The order of the levels of a spiked oscillator

In the continuum in three dimensions, H = −∇² + V(r) (ħ = 1, mass ½), with V(r) = r² + 1/r^(5/2). A level's label starts with its number of radial nodes plus one. In what order do the lowest levels come, and how short a proof does each step have?

Bounds are rounded outwards (lower ones down, upper ones up), and each staircase's heights away from the curve that it bounds, sometimes with an extra margin. Gaps between levels come from the printed numbers.

At a fixed energy ε, the reduced radial function obeys w″ = Qw, with Q = ℓ(ℓ + 1)/r² + (V − ε). By Sturm's theorem its zeros count the sector's levels below ε, and raising Q can only remove zeros. So a staircase above Q can prove that one level is below ε, and a staircase below Q that the next is above. The table lists consecutive levels from a validated integration, with the running number of states, not counting spin. It then gives the uncertified kinetic energy, the gap to the next level, between the middles of their intervals and relative to the lower one's kinetic energy, a separating ε, and the fewest steps found for the two staircases, with at most 60 each and round radii.

level | E between | states | ⟨T⟩ | gap | ε | steps
1s | 4.317 and 4.318 | 1 | 1.25 | 101% | 4.9 | 12 + 5
1p | 5.575 and 5.576 | 4 | 2.23 | 78% | 6.4 | 9 + 3
1d | 7.322 and 7.323 | 9 | 3.32 | 33% | 7.7 | 17 + 11
2s | 8.421 and 8.422 | 10 | 3.27 | 24% | 8.8 | 29 + 10
1f | 9.213 and 9.214 | 17 | 4.37 | 9.5% | 9.4 | 33 + 42
2p | 9.628 and 9.629 | 20 | 4.21 | 36% | 10.7 | 12 + 8
1g | 11.156 and 11.157 | 29 | 5.40 | 3.6% | – | none found
2d | 11.348 and 11.349 | 34 | 5.31 | 22% | 11.9 | 22 + 21
3s | 12.492 and 12.493 | 35 | 5.27 | – | – | –

Two of these pairs of staircases are written out below. On a step of height ±k², let a be k times its length. Then y = w′/w becomes k(y + k tanh a)/(k + y tanh a) for +k², and k(y − k tan a)/(k + y tan a) for −k². w starts at zero, and the last step adds a zero if it's entered with y < −k. A wall is an infinitely high step, which starts w at zero or ends the count. Each row gives the radius where a step ends, its height (proved in interval arithmetic), a, the new y and the zeros so far. The proof itself uses unrounded a and y.

For 1d < 7.7, Q = 1/r^(5/2) + 6/r² − 7.7 + r², and a staircase above Q must give at least one zero:
r | height | a | y | zeros
0.45 | wall | – | ∞ | 0
0.68 | 29.5 | 1.249 | 6.404 | 0
0.85 | 8.37 | 0.4918 | 3.845 | 0
1 | 2.83 | 0.2523 | 2.723 | 0
1.15 | 0.31 | 0.08352 | 1.967 | 0
1.3 | −1.13 | 0.1595 | 1.384 | 0
1.45 | −1.94 | 0.2089 | 0.8995 | 0
1.85 | −2.3 | 0.6066 | −0.1083 | 0
2 | −2.02 | 0.2132 | −0.4229 | 0
2.15 | −1.63 | 0.1915 | −0.7165 | 0
2.3 | −1.15 | 0.1609 | −0.9987 | 0
2.45 | −0.59 | 0.1152 | −1.280 | 0
2.65 | 0.27 | 0.1039 | −1.647 | 0
2.85 | 1.24 | 0.2227 | −2.075 | 0
3.2 | 3.19 | 0.6251 | −3.048 | 0
3.9 | 7.94 | 1.972 | 8.287 | 1
∞ | wall | – | – | 1

For 2s > 7.7, Q = 1/r^(5/2) − 7.7 + r², and a staircase below Q must give at most one zero:
r | height | a | y | zeros
0.27 | 18.77 | 1.170 | 5.257 | 0
0.44 | 0.28 | 0.08996 | 2.805 | 0
0.63 | −4.13 | 0.3861 | 1.267 | 0
1.8 | −5.72 | 2.798 | 2.619 | 1
2.05 | −4.24 | 0.5148 | 0.8455 | 1
2.25 | −3.34 | 0.3655 | 0.1241 | 1
2.45 | −2.51 | 0.3169 | −0.3855 | 1
2.65 | −1.6 | 0.2530 | −0.7734 | 1
2.9 | −0.6 | 0.1936 | −1.151 | 1
3.3 | 0.77 | 0.3510 | −1.532 | 1
∞ | 3.24 | – | k ≈ 1.800 | 1

For 2p < 10.7, Q = 1/r^(5/2) + 2/r² − 10.7 + r², and a staircase above Q must give at least two zeros:
r | height | a | y | zeros
0.34 | wall | – | ∞ | 0
0.57 | 21.56 | 1.068 | 5.887 | 0
0.77 | −0.14 | 0.07483 | 2.688 | 0
1 | −4.81 | 0.5044 | 0.8811 | 0
1.75 | −6.69 | 1.940 | 63.45 | 1
2.35 | −4.69 | 1.299 | 0.5238 | 1
2.6 | −3.55 | 0.4710 | −0.3817 | 1
2.85 | −2.25 | 0.3750 | −1.080 | 1
3.1 | −0.82 | 0.2264 | −1.777 | 1
3.5 | 1.76 | 0.5307 | −3.246 | 1
4.4 | 8.79 | 2.668 | 3.670 | 2
∞ | wall | – | – | 2

For 1g > 10.7, Q = 1/r^(5/2) + 20/r² − 10.7 + r², and a staircase below Q must give no zeros:
r | height | a | y | zeros
1.15 | 6.45 | 2.921 | 2.554 | 0
1.45 | 1.3 | 0.3421 | 1.686 | 0
1.7 | −0.63 | 0.1984 | 1.070 | 0
2.5 | −1.61 | 1.015 | −0.4130 | 0
2.75 | −1.15 | 0.2681 | −0.7914 | 0
3 | −0.42 | 0.1620 | −1.121 | 0
3.4 | 0.58 | 0.3046 | −1.586 | 0
∞ | 2.63 | – | k ≈ 1.622 | 0